A moment bootstrap for the t–J–V model on the square lattice of plaquettes at n = 1/2

Spin-½ electrons move on an infinite two-dimensional lattice with sites A, B, C and D in each cell, and the operators c are projected so that no site is doubly occupied. Each cell's bonds, with the far end's cell offset in brackets, are of two types:
  α (in plaquettes): A–B, A–C, B–D, C–D, with t = 1, V = 3, J = 1
  β (between plaquettes): B–A(1,0), D–C(1,0), C–A(0,1), D–B(0,1), with t = 0.8, V = 2.4, J = 0.64
Each site has four bonds.

  H = Σ_bonds [−t T_ij + V n_i n_j + J(S_i·S_j − (1/4) n_i n_j)],

with T_ij = Σ_σ (c†_iσ c_jσ + h.c.), n_i = n_i↑ + n_i↓ and S_i the spin at i. There are n = 1/2 electrons per site, or 2 per cell, and e is the ground-state energy per site. Which families of operators raise the lower bound on e most?

Bounds on e are rounded outwards (lower ones down, upper ones up), and a tiny safety margin can shift even round values. Gaps and percentages come from the rounded bounds.

For any operators O_a, the matrix ⟨O_a† O_b⟩ is positive semidefinite. The expectation values (moments) of a ground state averaged over the symmetries of H obey this. So the least energy of all symmetric moments that do, and that have the given density, is a lower bound, which a sum of squares certifies. Sites are named by position, so B10 is site B of cell (1,0). The equation of motion
  [c↑(A11), H] = −0.8 [c↑(B01) + c↑(C10)] − [c↑(B11) + c↑(C11)] + 2.24 [n(B01) + n(C10)] c↑(A11) + 0.32([S(B01) + S(C10)]·σ c(A11))↑ + 0.4 n(A11) [c↑(B01) + c↑(C10)] − 0.8(S(A11)·σ [c(B01) + c(C10)])↑ + 2.75 [n(B11) + n(C11)] c↑(A11) + 0.5([S(B11) + S(C11)]·σ c(A11))↑ + 0.5 n(A11) [c↑(B11) + c↑(C11)] − (S(A11)·σ [c(B11) + c(C11)])↑
suggests which O to try, with σ the Pauli matrices.

Positive density matrices on single bonds, kept throughout, give e ≥ −1.8001. At that optimum the amplitudes g = ⟨c†_i↑ c_j↑⟩ around a site have Σg² = 4 × 0.250² ≈ 0.250, above Pauli's limit ⟨n↑⟩(1 − ⟨n↑⟩) = 0.250 × 0.750 ≈ 0.188. Operators are taken from windows: those of radius 0 to 4, counted in bonds, around the sites B00 A10 hold 2, 8, 18, 32 and 50 sites. Taking as O every c_i and c†_i in the largest window gives −1.0438. That optimum has Σg² = 2 × 0.153² + 2 × 0.134² ≈ 0.083. The site is empty, spin up or spin down with probabilities 0.500, 0.250 and 0.250, and Cauchy–Schwarz limits Σg² to 0.500 × 0.250 ≈ 0.125. With windows of radius 0, 1, 2, 3 and 4 this bound is −1.8001, −1.1909, −1.0841, −1.0574 and −1.0438.

Upper bounds come from trial states. Uncorrelated sites, filled at random, have energy 1.2475. A Fermi sea with one fixed spin direction on each site (a net spin of 0.25 per site, densities that differ by up to 0.92 on equivalent sites) gives e ≤ −0.1898. Separate strips holding 7/8 of the bonds, in matrix-product states of bond dimension 50, give e ≤ −0.1962. A gap is the distance from a lower bound to −0.1962, relative to the energy 1.2475 + 0.1962 = 1.4437 gained over the uncorrelated sites.

Each round now tries every remaining family and keeps the best. One-site operators fill the window of radius 2, and the others that of radius 1, which has 9 bonds. Here a pair i, j is a bond; a triple i, j, k is any three connected sites; l is two bonds from i; ñ_i = n_i − 2/3. Adjoints and all spin components are included. The 5-site ρ is the density matrix of the sites A00 B00 C00 D00 A01. A ground state also has ⟨[H, O]⟩ = 0, which is tried for number-conserving O of low degree whose equation needs no new moments. Trials above a size limit were skipped. Each entry is the rise of the rounded lower bound, in percent of the distance 0.8476 from −1.0438 to the upper bound, and 0 stands for anything under 0.05.
family | new moments at first | round 1 | round 2 | round 3 | round 4 | round 5 | round 6
{n_i, S_i, c†_i c_j} | 141 | 62.5 | kept | kept | kept | kept | kept
c_i c_j | 28 | 26.1 | 12.5 | 2.4 | 2.3 | 0 | 0
ñ_i c_j | 172 | 59.3 | 6.0 | 3.0 | kept | kept | kept
S_i c_j | 205 | 25.9 | 8.9 | 1.3 | 4.6 | kept | kept
S_i S_j | 34 | 0 | 2.1 | 0.8 | 0.8 | 0.6 | 0.7
ñ_i ñ_j c_k | 790 | 52.7 | 4.7 | 1.2 | 1.4 | not tried | not tried
c_i c_j c_k | 330 | 0 | 0 | 0 | 0 | 0 | not tried
c_i c_l | 62 | 0 | 0 | 0 | 0 | 0 | 0
S_i c_l | 387 | 1.0 | 0 | 0.4 | 0.6 | 0.7 | kept
5-site ρ | 515 | 61.0 | 14.9 | kept | kept | kept | kept
⟨[H, O]⟩ = 0 | 0 | no equations | no equations | 0.3 | 0.1 | 0.1 | 0.1
Once ñ_i c_j is in, the gain from S_i c_j grows from 1.3% to 4.6%. Once {n_i, S_i, c†_i c_j} is in, the gain from S_i S_j grows from 0% to 2.1%. Most of what ñ_i c_j offered in round 1 is also supplied by {n_i, S_i, c†_i c_j}. Most of what ñ_i ñ_j c_k offered in round 1 is also supplied by {n_i, S_i, c†_i c_j}.

In the ladder each row adds to those above it. The last columns are some uncertified means at one optimum. Sums and limits use their unrounded values.
added | moments | largest matrix | seconds for this solve alone | lower bound | gap | T_ij on α | S_i·S_j on α | n_i n_j on α | T_ij on β | n_i n_j on β | Σg² | its Cauchy–Schwarz limit
bonds only | 7 | 2 | <0.1 | −1.8001 | 111% | 1.000 | 0.000 | 0.000 | 1.000 | 0.000 | 0.250 | 0.125
c_i | 68 | 50 | <0.1 | −1.0438 | 59% | 0.613 | 0.000 | 0.000 | 0.538 | 0.000 | 0.083 | 0.125
{n_i, S_i, c†_i c_j} | 209 | 50 | 0.1 | −0.5143 | 22% | 0.484 | −0.062 | 0.082 | 0.449 | 0.093 | 0.054 | 0.125
5-site ρ | 690 | 50 | 0.5 | −0.3876 | 13% | 0.430 | −0.045 | 0.085 | 0.412 | 0.099 | 0.044 | 0.125
ñ_i c_j | 835 | 68 | 0.6 | −0.3620 | 11% | 0.396 | −0.040 | 0.072 | 0.358 | 0.087 | 0.036 | 0.125
S_i c_j | 1051 | 86 | 1 | −0.3229 | 8.8% | 0.390 | −0.033 | 0.063 | 0.287 | 0.080 | 0.029 | 0.125
S_i c_l | 1521 | 110 | 3 | −0.3168 | 8.4% | 0.387 | −0.031 | 0.062 | 0.283 | 0.079 | 0.029 | 0.125
S_i S_j | 1563 | 110 | 2 | −0.3112 | 8.0% | 0.381 | −0.029 | 0.062 | 0.287 | 0.077 | 0.028 | 0.125

From the bound −0.3112 after round 6, leaving out c_i costs 0.0460; {n_i, S_i, c†_i c_j} costs 0.0396; ñ_i c_j costs 0.0355; S_i c_j costs 0.0331; S_i c_l costs 0.0066; S_i S_j costs 0.0056; 5-site ρ costs 0.0026.

The gap 0.1150 of the best bound splits among the terms of H by the difference of their uncertified means:
term | coefficient per site | mean in the bound | in the best trial state | part of the gap
T_ij on α bonds | −1 | 0.38106 | 0.37109 | 0.010
S_i·S_j on α bonds | 1 | −0.02877 | −0.02536 | 0.003
n_i n_j on α bonds | 2.75 | 0.06219 | 0.04878 | −0.037
T_ij on β bonds | −0.8 | 0.28673 | 0.13681 | 0.120
S_i·S_j on β bonds | 0.64 | −0.02363 | −0.00199 | 0.014
n_i n_j on β bonds | 2.24 | 0.07687 | 0.07893 | 0.005

Result: −0.3112 ≤ e ≤ −0.1962, a gap of 8.0%.